Spin conditions in density-matrix bounds: H₂AsCl with As–Cl at 3.2 Å, (6e, 6o)

The model geometry is Cs, with these bond lengths in Å: As–Cl 2.20; each As–H 1.53. Angles: H1–As–H2 91°, H1–As–Cl 96°. From there As–Cl is set to 3.2 Å, the pieces moving rigidly. H is the Coulomb Hamiltonian of 6 electrons in the 6 natural orbitals of a CASSCF/cc-pVDZ solution, averaged equally over ³A′ and ¹A′, with 23 inner orbitals (17 a′, 6 a″) kept full. This finite model is defined by its integrals in double precision, and its lower bounds say nothing about the continuum.

Orbitals (Cs labels; main atomic weights):
1 (a′): σ(As–H); As 4p 53%, H 1s 44%
2 (a″): σ(As–H); H 1s 53%, As 4p 45%
3 (a′): σ(As–Cl); Cl 3p 59%, As 4p 41%
4 (a′): σ*(As–Cl); As 4p 60%, Cl 3p 40%
5 (a″): σ*(As–H); As 4p 52%, H 1s 46%
6 (a′): σ*(As–H); H 1s 49%, As 4p 34%

The determinant Φ with occupations |221100⟩ and unpaired spins up lies at −2694.7611 hartree. E is H's lowest triplet eigenvalue, in millihartree (mEh) from there, and −E will be called the correlation energy. How much does each way of imposing the spin tighten the lower bound, and can the bounds order the triplet and the singlet of this H?

Energy bounds are rounded outwards (lower ones down, upper ones up). The gaps and percentages that follow come from the printed numbers, and are rounded up where marked ≤.

⟨H⟩ is linear in the one- and two-electron density matrices (the moments), so its minimum under conditions that every state obeys is a lower bound, here certified in interval arithmetic. The minimizing moments are called the optimum. With annihilators a, occupations n = a†a and their total N, ⟨B†B⟩ ≥ 0 for any linear combination B of monomials aa (D), a†a† (Q) or a†a (G). For aaa (T1) or a†aa (T2), the three-electron terms cancel in ⟨B†B + BB†⟩ ≥ 0. T2′ is ⟨B†B + CC†⟩ ≥ 0, where C is of type a†aa and B adds single annihilators to it.

Full CI (93 ³A′ functions) gives a state Ψ with the leading weights |221100⟩ 0.969, |111111⟩ 0.012, |201120⟩ 0.0061, |021102⟩ 0.0038, |201102⟩ 0.0032, |021120⟩ 0.0021 and occupations 1.974, 1.967, 1.000, 1.000, 0.031, 0.028. Ψ proves E ≤ −34.168 and is numerically exact, so a lower bound's gap to that is its own slack. The lowest singlet (¹A′, led by |222000⟩ 0.810, |220200⟩ 0.160) is at most −69.745, the lowest quintet (⁵A′, led by |211110⟩ 0.739, |121101⟩ 0.241) is at most 368.2 and the lowest septet (⁷A′, led by |111111⟩ 1.00) is at most 792.7.

With only ⟨X(N − 6)⟩ = 0, for X = 1 or a†a, every spin is admitted, so the singlet caps the bound at −69.745. ⟨X(S_z − 1)⟩ = 0 admits every S ≥ 1. ⟨S²⟩ = 2 on spin-averaged moments admits mixtures, such as 5/6 singlet and 1/6 septet (5/6×0 + 1/6×12 = 2). Those trial states give 5/6×(−69.745) + 1/6×792.7 ≈ 74.0, which is above E, so this mixture does no harm. One can also fix ⟨S²⟩ together with any S_z of the triplet. In the top component, S_z = 1, which is Ψ's and has 4 ↑ and 2 ↓ electrons, ⟨S₋S₊⟩ = 2 − 1×2 = 0, so ⟨XS₊⟩ = 0 as well.

Lower bounds on E, with gaps over the correlation energy:
imposed | moments | DQG | DQG+T1 | DQG+T1+T2′ | seconds | ⟨S²⟩ at DQG
no spin | 204 | −72.7 (113%) | −70.1 (105%) | −69.8 (104%) | 0.07/0.1/0.6 | 0.01
S², averaged | 204 | −38.69 (13%) | −34.416 (0.73%) | −34.205 (0.11%) | 0.07/0.1/0.6 | 2.00
S_z = 1 alone | 500 | −34.973 (2.4%) | −34.184 (0.047%) | −34.169 (≤ 0.0030%) | 0.2/0.4/2.2 | 2.00
S², S_z = 0 | 500 | −38.65 (13%) | −34.409 (0.71%) | −34.193 (0.073%) | 0.2/0.3/1.8 | 2.00
S², S_z = 1, S₊ | 500 | −34.966 (2.3%) | −34.184 (0.047%) | −34.169 (≤ 0.0030%) | 0.2/0.3/2.0 | 2.00

The top component closes 82% of the averaged DQG gap. In a true triplet, the projection theorem gives that component's n↑, n↓ = n/2 ± 1/2 ⟨s·S⟩ for an orbital with occupation n and spin s. At the DQG optima (uncertified):
orbital | n↑, n↓ in Ψ | top component | averaged n | averaged ⟨s·S⟩ | implied n↑, n↓
1 | 0.988, 0.986 | 0.987, 0.986 | 1.967 | 0.016 | 0.992, 0.976
2 | 0.984, 0.983 | 0.984, 0.983 | 1.961 | 0.019 | 0.990, 0.971
3 | 0.999, 0.001 | 0.999, 0.001 | 1.045 | 0.967 | 1.006, 0.039
4 | 0.999, 0.001 | 0.999, 0.001 | 0.955 | 0.964 | 0.960, −0.005
5 | 0.016, 0.015 | 0.017, 0.016 | 0.039 | 0.021 | 0.030, 0.009
6 | 0.014, 0.014 | 0.014, 0.014 | 0.033 | 0.013 | 0.023, 0.010
No triplet has n₃↑ = 1.006 or n₄↓ = −0.005.

Even in the top component, the DQG optimum violates T1, for example on orbitals 1, 2 [σ(As–H)] and 6 [σ*(As–H)]. Take B₁ = a₆↑a₂↓a₂↑ and B₂ = a₆↑a₁↓a₁↑ (braces are anticommutators).
rounded mean of | Ψ | DQG
{B₁†, B₁} = n₂↑n₂↓n₆↑ + (1−n₂↑)(1−n₂↓)(1−n₆↑) = 1 − n₂↑ − n₂↓ − n₆↑ + n₂↑n₂↓ + n₂↑n₆↑ + n₂↓n₆↑ | 0.0111 | 0.0133
{B₂†, B₂} = n₁↑n₁↓n₆↑ + (1−n₁↑)(1−n₁↓)(1−n₆↑) | 0.0052 | 0.0033
{B₁†, B₂} = [n₆↑ + (1−n₆↑)]a†₂↑a†₂↓a₁↓a₁↑ = a†₂↑a†₂↓a₁↓a₁↑ | 0.0070 | 0.0082
In the last column the cross term's size exceeds the Cauchy–Schwarz limit √(0.0133×0.0033) = 0.0066. For B = B₁ − 2B₂, ⟨B†B + BB†⟩ = 0.0133 + 4×0.0033 − 4×0.0082 = −0.0063, against 0.0039 in Ψ. Alone, this 2×2 block gives E ≥ −34.894, closing 9.0% of the gap.

There too, the DQG optimum violates T2, for example on orbitals 1, 2 [σ(As–H)] and 5, 6 [σ*(As–H)]. Take B₁ = a†₅↓a₆↑a₂↓ and B₂ = a†₆↓a₆↑a₁↓.
rounded mean of | Ψ | DQG
{B₁†, B₁} = n₂↓(1−n₅↓)n₆↑ + (1−n₂↓)n₅↓(1−n₆↑) = n₅↓ − n₂↓n₅↓ + n₂↓n₆↑ − n₅↓n₆↑ | 0.0114 | 0.0134
{B₂†, B₂} = n₁↓n₆↑(1−n₆↓) + (1−n₁↓)(1−n₆↑)n₆↓ | 0.0064 | 0.0040
{B₁†, B₂} = −[n₆↑ + (1−n₆↑)]a†₂↓a†₆↓a₅↓a₁↓ = −a†₂↓a†₆↓a₅↓a₁↓ | −0.0079 | −0.0086
In the last column the cross term's size exceeds the Cauchy–Schwarz limit √(0.0134×0.0040) = 0.0073. For B = B₁ + 2B₂, ⟨B†B + BB†⟩ = 0.0134 + 4×0.0040 − 4×0.0086 = −0.0050, against 0.0054 in Ψ. Alone, this 2×2 block gives E ≥ −34.938, closing 3.5% of the gap.

With averaged moments, the DQG optimum violates T1, for example on orbitals 1, 2 [σ(As–H)], 3 [σ(As–Cl)] and 5, 6 [σ*(As–H)]. Take B₁ = a₆↑a₃↓a₁↑ and B₂ = a₅↑a₃↓a₂↑.
rounded mean of | averaged Ψ | DQG
{B₁†, B₁} = n₁↑n₃↓n₆↑ + (1−n₁↑)(1−n₃↓)(1−n₆↑) = 1 − n₁↑ − n₃↓ − n₆↑ + n₁↑n₃↓ + n₁↑n₆↑ + n₃↓n₆↑ | 0.006 | 0.001
{B₂†, B₂} = n₂↑n₃↓n₅↑ + (1−n₂↑)(1−n₃↓)(1−n₅↑) | 0.006 | 0.000
{B₁†, B₂} = [n₃↓ + (1−n₃↓)]a†₁↑a†₆↑a₅↑a₂↑ = a†₁↑a†₆↑a₅↑a₂↑ | 0.006 | 0.006
In the last column B₂ has a mean square of about zero, which by Cauchy–Schwarz leaves no room for such a cross term. For B = B₁ − B₂, ⟨B†B + BB†⟩ = 0.001 + 0.000 − 2×0.006 = −0.011, against 0.000 in the averaged Ψ.

The singlet is bounded with averaged moments and ⟨S²⟩ = 0. With the top component's bounds and the two trial energies, that encloses its height above the triplet.
conditions | singlet ≥ | at least | at most
DQG | −72.60 | −72.60 − (−34.168) = −38.432 | −69.745 − (−34.966) = −34.779
DQG+T1 | −70.036 | −70.036 − (−34.168) = −35.868 | −69.745 − (−34.184) = −35.561
DQG+T1+T2′ | −69.756 | −69.756 − (−34.168) = −35.588 | −69.745 − (−34.169) = −35.576
DQG proves that the singlet is the lower of the two in these orbitals, and the last rung pins the splitting to a width of 0.012, or 0.034% of the trial energies' difference.